The one-dimensional exponential model of [Li–H–H–H]²⁺

Four electrons on a continuous line repel by w(r) = exp(−r/2), in atomic units. Fixed nuclei of charges 3, 1, 1 and 1 at x = −2.25, −0.75, 0.75 and 2.25 attract each with v(x) = −3 exp(−|x + 2.25|/2) − exp(−|x + 0.75|/2) − exp(−|x − 0.75|/2) − exp(−|x − 2.25|/2). E is the lowest singlet, and E′ the lowest triplet. Nuclear repulsion is not included.

Bounds, including those on v and orbital energies, are rounded outwards (lower ones down, upper ones up). Gaps come from the printed numbers.

Cutting the line at ±11 with Neumann conditions can only lower E, and v ≥ −0.048 outside. With one, two, three or four electrons out there, their repulsion dropped and the rest bounded as below, the energy is at least −6.998 − 0.048 = −7.046, −5.403 − 2 × 0.048 = −5.499, −3.020 − 3 × 0.048 = −3.164 or −4 × 0.048 = −0.192. So a lower bound for |x| < 11 holds on the whole line, up to −7.046.

At the nuclei, v(−2.25) = −3 − exp(−0.75) − exp(−1.5) − exp(−2.25) = −3.801, v(−0.75) = −3 exp(−0.75) − 1 − exp(−0.75) − exp(−1.5) = −3.113, v(0.75) = −3 exp(−1.5) − exp(−0.75) − 1 − exp(−0.75) = −2.614 and v(2.25) = −3 exp(−2.25) − exp(−1.5) − exp(−0.75) − 1 = −2.012. Inside the cuts, orbitals 1 to 4 have energies of at least −3.020, −2.344, −1.801, −1.309. Dropping w gives E ≥ −2 × 3.020 − 2 × 2.344 = −10.728.

A preliminary trial state gives E ≤ −8.11. Bazley's inequality w ≥ P[P(w + c)⁻¹P]⁻¹P − c holds for any projection P and shift c > 0. If P keeps the orbital products with energy under the cutoff −8.11 + 6c, all others stay at or above −8.11, and a finite matrix gives the bound. Projected singly, the pairs in the orbitals (1,1,2,2), even or odd under exchange, would trade means for harmonic means:
pair | number | ⟨w⟩ | 1/⟨1/(w + 0.1)⟩ − 0.1
(1,1) even | 1 | 0.669 | 0.603
(1,2) odd | 3 | 0.475 − 0.096 ≈ 0.379 | 0.326
(1,2) even | 1 | 0.475 + 0.096 ≈ 0.571 | 0.464
(2,2) even | 1 | 0.518 | 0.387
First order is about −10.728 + 0.669 + 3 × 0.379 + 0.571 + 0.518 ≈ −7.833. The cutoff −7.51 keeps 50 singlets and gives −8.139. The best trial state's main configurations in the first eight orbitals have these uncertified weights.
orbitals | energy | in that matrix's lowest state | in the best trial state
(1,1,2,2) | −2 × 3.020 − 2 × 2.344 = −10.728 | 0.6682 | 0.6634
(1,1,2,3) | −2 × 3.020 − 2.344 − 1.801 = −10.185 | 0.1765 | 0.1775
(1,1,2,4) | −2 × 3.020 − 2.344 − 1.309 = −9.693 | 0.0991 | 0.1011
(1,2,2,3) | −3.020 − 2 × 2.344 − 1.801 = −9.509 | 0.0410 | 0.0397
(1,2,3,3) | −3.020 − 2.344 − 2 × 1.801 = −8.966 | 0.0037 | 0.0041
(1,2,2,4) | −3.020 − 2 × 2.344 − 1.309 = −9.017 | 0.0017 | 0.0021
(1,1,3,4) | −2 × 3.020 − 1.801 − 1.309 = −9.150 | 0.0019 | 0.0020
all others | – | 0.0079 | 0.0101

Rayleigh–Ritz with walls at ±11 gives upper bounds, and gaps are relative to w's effect, 2.61.
c | cutoff | Neumann states | lower | upper | gap | time
0.1 | −7.51 | 50 | −8.139 | −8.113 | 1.0% | 60 ms
0.3 | −6.31 | 159 | −8.1257 | −8.1165 | 0.35% | 0.098 s
0.7 | −3.91 | 961 | −8.1203 | −8.1173 | 0.11% | 0.98 s
So −8.1203 ≤ E ≤ −8.1173. Removing electrons in turn (the least spin is lowest, by Lieb–Mattis) leaves [Li–H–H–H]³⁺ in [−6.9965, −6.9951], costing 1.1208 to 1.1252, then [Li–H–H–H]⁴⁺ in [−5.40212, −5.40209], costing 1.59298 to 1.59441, then [Li–H–H–H]⁵⁺ in [−3.01933, −3.01932], costing 2.38276 to 2.38280.

The same method encloses the other state.
state | bound without w (inside the cuts) | main orbitals and weight | lower | upper | minus E
lowest triplet | −10.185 | (1,1,2,3), 74% | −7.8466 | −7.8439 | [0.2707, 0.2764]

Moving the four nuclei gives:
spacings | nuclear repulsion | that plus E | E′ − E
0.5, 0.5, 0.5 | 5w(0.5) + 4w(1) + 3w(1.5) = 7.7372 | [−2.7226, −2.7178] | [0.5337, 0.5424]
1, 1, 1 | 5w(1) + 4w(2) + 3w(3) = 5.1736 | [−4.0877, −4.0840] | [0.4455, 0.4546]
1.5, 1.5, 1.5 | 5w(1.5) + 4w(3) + 3w(4.5) = 3.57055 | [−4.5498, −4.5467] | [0.2707, 0.2764]
2, 2, 2 | 5w(2) + 4w(4) + 3w(6) = 2.5301 | [−4.7027, −4.6984] | [0.1303, 0.1432]
3, 3, 3 | 5w(3) + 4w(6) + 3w(9) = 1.3481 | [−4.7633, −4.7545] | [0.0171, 0.0348]
The total falls at each step outwards.